Four spinless fermions in a triple well, in one dimension

Four spinless fermions (ħ = m = 1) move in the continuum on the whole line, in the potential v(x) = −5 exp(−(x + 2.5)²) − 6 exp(−x²) − 5 exp(−(x − 2.5)²). They have the softened dipolar repulsion w(r) = 2/(r² + 0.5625)^(3/2). E is the lowest level, and E′ the second level.

Bounds, including those on v, orbital energies and Onsager's cost, are rounded outwards (lower ones down, upper ones up). Gaps come from the printed numbers.

Cutting the line at ±15 with Neumann conditions can only lower E, and v ≥ −0.001 outside. With one, two, three or four particles out there, their repulsion dropped and the rest bounded as below, the energy is at least −11.548 − 0.001 = −11.549, −8.083 − 2 × 0.001 = −8.085, −4.565 − 3 × 0.001 = −4.568 or −4 × 0.001 = −0.004. So a lower bound for |x| < 15 holds on the whole line, up to −11.549.

Inside the cuts, orbitals 1 to 7 have energies of at least −4.565, −3.695, −3.665, −2.279, −1.536, −1.026, −0.176. Dropping w gives E ≥ −4.565 − 3.695 − 3.665 − 2.279 = −14.204.

Onsager: w is positive definite, so the four particles with countercharges 0.7, 0.8 and 0.7 at −2.5, 0 and 2.5 have energy ≥ 0, self-terms included. In place of their repulsion, v gains 0.7w(|x + 2.5|) + 0.8w(|x|) + 0.7w(|x − 2.5|), at a cost of ½(4 + 0.7² + 0.8² + 0.7²)w(0) + 1.12w(2.5) + 0.49w(5) ≤ 13.456. The new levels inside the cuts give E ≥ −1.863 − 1.421 − 1.212 − 0.633 − 13.456 = −18.585, worse than dropping w.

A preliminary trial state gives E ≤ −12.21. Bazley's inequality w ≥ P[P(w + c)⁻¹P]⁻¹P − c holds for any projection P and shift c > 0. If P keeps the orbital products with energy under the cutoff −12.21 + 6c, all others stay at or above −12.21, and a finite matrix gives the bound. Projected singly, the pairs in the orbitals (1,2,3,4), even or odd under exchange, would trade means for harmonic means:
pair | number | ⟨w⟩ | 1/⟨1/(w + 0.02)⟩ − 0.02
(1,2) odd | 1 | 0.240 − 0.038 ≈ 0.202 | 0.106
(1,3) odd | 1 | 0.247 − 0.060 ≈ 0.187 | 0.107
(1,4) odd | 1 | 1.515 − 0.543 ≈ 0.972 | 0.291
(2,3) odd | 1 | 1.403 − 1.376 ≈ 0.027 | 0.018
(2,4) odd | 1 | 0.539 − 0.195 ≈ 0.344 | 0.080
(3,4) odd | 1 | 0.518 − 0.142 ≈ 0.376 | 0.076
First order is about −14.204 + 0.202 + 0.187 + 0.972 + 0.027 + 0.344 + 0.376 ≈ −12.096. The cutoff −12.09 keeps four states and gives −13.040. The best trial state's main configurations in the first eight orbitals have these uncertified weights.
orbitals | energy | in that matrix's lowest state | in the best trial state
(1,2,3,4) | −4.565 − 3.695 − 3.665 − 2.279 = −14.204 | 0.9984 | 0.9314
(1,2,3,6) | −4.565 − 3.695 − 3.665 − 1.026 = −12.951 | 0.0016 | 0.0292
(1,2,4,5) | −4.565 − 3.695 − 2.279 − 1.536 = −12.075 | left out | 0.0152
(1,3,4,6) | −4.565 − 3.665 − 2.279 − 1.026 = −11.535 | left out | 0.0042
(2,3,4,5) | −3.695 − 3.665 − 2.279 − 1.536 = −11.175 | left out | 0.0035
(1,3,5,7) | −4.565 − 3.665 − 1.536 − 0.176 = −9.942 | left out | 0.0016
(2,3,4,7) | −3.695 − 3.665 − 2.279 − 0.176 = −9.815 | left out | 0.0013
all others | – | under 0.0005 | 0.0136

Rayleigh–Ritz with walls at ±15 gives upper bounds, and gaps are relative to w's effect, 1.93.
c | cutoff | Neumann states | lower | upper | gap | time
0.02 | −12.09 | 4 | −13.04 | −12.12 | 48% | 70 ms
0.1 | −11.61 | 12 | −12.82 | −12.16 | 34% | 80 ms
0.3 | −10.41 | 35 | −12.60 | −12.19 | 21% | 0.11 s
0.7 | −8.01 | 208 | −12.41 | −12.25 | 8.3% | 0.22 s
1 | −6.21 | 662 | −12.353 | −12.271 | 4.2% | 0.62 s
At the fixed cutoff −8.01, c = 0.035 gives −12.56, c = 0.35 gives −12.45, c = 0.7 gives −12.41 and c = 0.77 gives only the omitted states' −8.01 − 6 × 0.77 = −12.63. Altogether −12.353 ≤ E ≤ −12.271.

The same method encloses the other state.
state | bound without w (inside the cuts) | main orbitals and weight | lower | upper | minus E
second level | −13.461 | (1,2,3,5), 86% | −11.788 | −11.719 | [0.483, 0.634]

Other repulsions give:
w | E | E′ − E
0.2/(r² + 0.5625)^(3/2) | [−13.9972, −13.9931] | [0.7246, 0.7326]
0.5/(r² + 0.5625)^(3/2) | [−13.704, −13.685] | [0.686, 0.723]
1/(r² + 0.5625)^(3/2) | [−13.237, −13.190] | [0.618, 0.707]
3/(r² + 0.5625)^(3/2) | [−11.59, −11.41] | [0.030, 0.282]